Ground-state bootstrap of a soft mode with three components

On the whole of ℝ³, with ħ = 1, H = ½(p_x² + p_y² + p_z²) + V and
  V = 3(x² + y² + z²) + 0.25(x² + y² + z²)² + 0.5(x²y² + x²z² + y²z²) + x.
Bound the ground energy E₀ on both sides.

Bounds, including derived ones, are rounded outwards (lower ones down, upper ones up). Widths, growth factors and percentages come from the printed numbers, and keep two significant digits.

Expanded, V = 0.25x⁴ + x²y² + x²z² + 0.25y⁴ + y²z² + 0.25z⁴ + 3x² + 3y² + 3z² + x. The ground state is invariant under z → −z, y → −y and (y, z) → (z, y). The partial derivatives of V are
  V_x = x³ + 2xy² + 2xz² + 6x + 1
  V_y = 2x²y + y³ + 2yz² + 6y
  V_z = 2x²z + 2y²z + z³ + 6z
Stationarity, ⟨[H, O]⟩ = 0, gives
  O = xp_x: ⟨p_x²⟩ = ⟨x⁴⟩ + 2⟨x²y²⟩ + 2⟨x²z²⟩ + 6⟨x²⟩ + ⟨x⟩
  O = yp_y: ⟨p_y²⟩ = 2⟨x²y²⟩ + ⟨y⁴⟩ + 2⟨y²z²⟩ + 6⟨y²⟩
  O = p_x: ⟨x³⟩ + 2⟨xy²⟩ + 2⟨xz²⟩ + 6⟨x⟩ + 1 = 0
So E₀ = ⟨ε⟩, with ε = 0.75x⁴ + 3x²y² + 3x²z² + 0.75y⁴ + 3y²z² + 0.75z⁴ + 6x² + 6y² + 6z² + 1.5x.

Every state has ⟨O†O⟩ ≥ 0, and the ground state also has ⟨O†[H, O]⟩ ≥ 0, as O cannot lower its energy. For O = ∂_x + W, with a polynomial W, these are ⟨P⟩ ≥ 0 and ⟨N⟩ ≥ 0, where
  P = xV_x + W² − W_x, N = ½V_xx − 2WV_x + 0.5|∇W|², and likewise in the other variables.

From below:
  O = ∂_x + 0.38 + 2.6x − 0.05x² − 0.05y² − 0.05z²: P₁ = 1.0025x⁴ + 2.005x²y² + 2.005x²z² + 0.0025y⁴ + 0.005y²z² + 0.0025z⁴ − 0.26x³ − 0.26xy² − 0.26xz² + 12.722x² − 0.038y² − 0.038z² + 3.076x − 2.4556
  O = ∂_y + 2.6y − 0.05xy: P₂ = 2.0025x²y² + y⁴ + 2y²z² − 0.26xy² + 12.76y² + 0.05x − 2.6
  O = ∂_z + 2.6z − 0.05xz: P₃ = 2.0025x²z² + 2y²z² + z⁴ − 0.26xz² + 12.76z² + 0.05x − 2.6
  ε − 0.5P₁ − 0.5P₂ − 0.5P₃ = 0.24875x⁴ + 0.99625x²y² + 0.99625x²z² + 0.24875y⁴ + 0.9975y²z² + 0.24875z⁴ + 0.13x³ + 0.26xy² + 0.26xz² − 0.361x² − 0.361y² − 0.361z² − 0.088x + 3.8278
This equals 3.67 + 0.527y²z² + Σ vᵀGv, where the positive pivots of G's Gaussian elimination show that it is a sum of squares:
  v = (z², y², x², x, 1), G = [0.24875, 0.23525, 0.238125, 0.0557, −0.19095; 0.23525, 0.24875, 0.238125, 0.0557, −0.19095; 0.238125, 0.238125, 0.24875, 0.065, −0.192; 0.0557, 0.0557, 0.065, 0.023, −0.044; −0.19095, −0.19095, −0.192, −0.044, 0.1578], pivots ≈ 0.25, 0.026, 0.014, 0.0030, 0.0032
  v = (xy, y), G = [0.52, 0.0743; 0.0743, 0.0209], pivots ≈ 0.52, 0.010
  v = (xz, z), G = [0.52, 0.0743; 0.0743, 0.0209], pivots ≈ 0.52, 0.010
Hence E₀ ≥ 3.67.

From above:
  O = ∂_x + 2.7x: N₄ = −5.4x⁴ − 10.8x²y² − 10.8x²z² − 30.9x² + y² + z² − 5.4x + 6.645
  O = ∂_y + 2.7y: N₅ = −10.8x²y² − 5.4y⁴ − 10.8y²z² + x² − 30.9y² + z² + 6.645
  O = ∂_z + 2.7z: N₆ = −10.8x²z² − 10.8y²z² − 5.4z⁴ + x² + y² − 30.9z² + 6.645
  −ε − 0.195N₄ − 0.195N₅ − 0.195N₆ + 0.068V_x = 0.303x⁴ + 1.212x²y² + 1.212x²z² + 0.303y⁴ + 1.212y²z² + 0.303z⁴ + 0.068x³ + 0.136xy² + 0.136xz² − 0.3645x² − 0.3645y² − 0.3645z² − 0.039x − 3.819325
This equals −3.94 + 0.615y²z² + Σ vᵀGv:
  v = (z², y², x², x, 1), G = [0.303, 0.2985, 0.2995, 0.0318, −0.18468; 0.2985, 0.303, 0.2995, 0.0318, −0.18468; 0.2995, 0.2995, 0.303, 0.034, −0.185; 0.0318, 0.0318, 0.034, 0.0055, −0.0195; −0.18468, −0.18468, −0.185, −0.0195, 0.120675], pivots ≈ 0.30, 0.0089, 0.0047, 9.9×10⁻⁴, 0.0067
  v = (xy, y), G = [0.613, 0.0362; 0.0362, 0.00486], pivots ≈ 0.61, 0.0027
  v = (xz, z), G = [0.613, 0.0362; 0.0362, 0.00486], pivots ≈ 0.61, 0.0027
Hence E₀ ≤ 3.94.

Give weight 1 to x, y and z and weight 2 to each momentum. Both conditions, for all O up to a total weight, and stationarity, for products of two such O, form a semidefinite program in the moments. Its least and greatest ⟨H⟩ bound E₀, and its duals are checked exactly. The width between the bounds is relative to the zero-point energy, E₀ − min V ≈ 3.88.

constraints | free moments | lower | upper | width | seconds
⟨V⟩ with position moments only | 9 | −0.0832 | none | — | 0.02
weight 2, without ⟨O†[H, O]⟩ ≥ 0 | 8 | 3.69 | none | — | 0.03
weight 2 (13 operators) | 11 | 3.69 | 3.93 | 0.062 | 0.06
weight 3 (32 operators) | 28 | 3.801267 | 3.8036 | 6.0×10⁻⁴ | 0.1
weight 4 (71 operators) | 52 | 3.80134398 | 3.8013473 | 8.6×10⁻⁷ | 0.6
weight 5 (140 operators) | 97 | 3.80134404 | 3.80134405 | 2.6×10⁻⁹ | 3

Trial states give E₀ ≤ 3.8028 (Hartree product) and E₀ ≤ 3.80134405 (24 oscillator states a variable). The bootstrap's upper bound passes the first at weight 4.

With constraints left out at weight 3, each bound's distance from the opposite end of the best interval, [3.80134404, 3.80134405], grows by the factor in brackets:

restriction | lower | upper
momenta appear in no product | 3.80061 (×9.5) | 3.91 (×48)
no O above weight 2 mixes variables | 3.749 (×680) | 3.863 (×27)
⟨O†O⟩ only without momenta | 2.18 (×21000) | 3.91 (×48)
⟨O†[H, O]⟩ ≥ 0 only to weight 2, stationarity kept | 3.69 (×1400) | 3.93 (×57)
no O of weight 3 acts on x | 3.748 (×690) | 3.865 (×28)

The same constraints bound other means. The further columns are uncertified.

mean of | certified at weight 3 | a loose optimum at weight 2, without ⟨O†[H, O]⟩ ≥ 0 | Hartree product state
x | [−0.13752, −0.13716] | −0.14 | −0.14
x² | [0.20336, 0.20377] | 0.21 | 0.20
y² | [0.18471, 0.18507] | 0.19 | 0.18
x²y² | [0.03658, 0.03745] | 0.0036 | 0.038
y²z² | [0.03332, 0.03428] | 0 within 10⁻⁴ | 0.034
x⁴ | [0.1218, 0.1244] | 0.13 | 0.12
p_x² | [1.3536, 1.3553] | 1.29 | 1.35

O = y + 0.01xy − 0.03x²y − 0.02y³ − 0.03yz² has zero mean, ⟨O[H, O]⟩ ≤ 0.4766 and ⟨O²⟩ ≥ 0.1759, so E₁ − E₀ ≤ 2.710 (diagonalization gives 2.701). The variance of y is at least 0.184, so the dipole sum rule makes its polarizability at least 4 × 0.184² ≥ 0.135. A Gaussian with variances 0.18, 0.18 and 0.18, centred at (−0.14, 0, 0), gives E₀ ≤ 3.80468, above the best upper bound by 0.086% of the zero-point energy.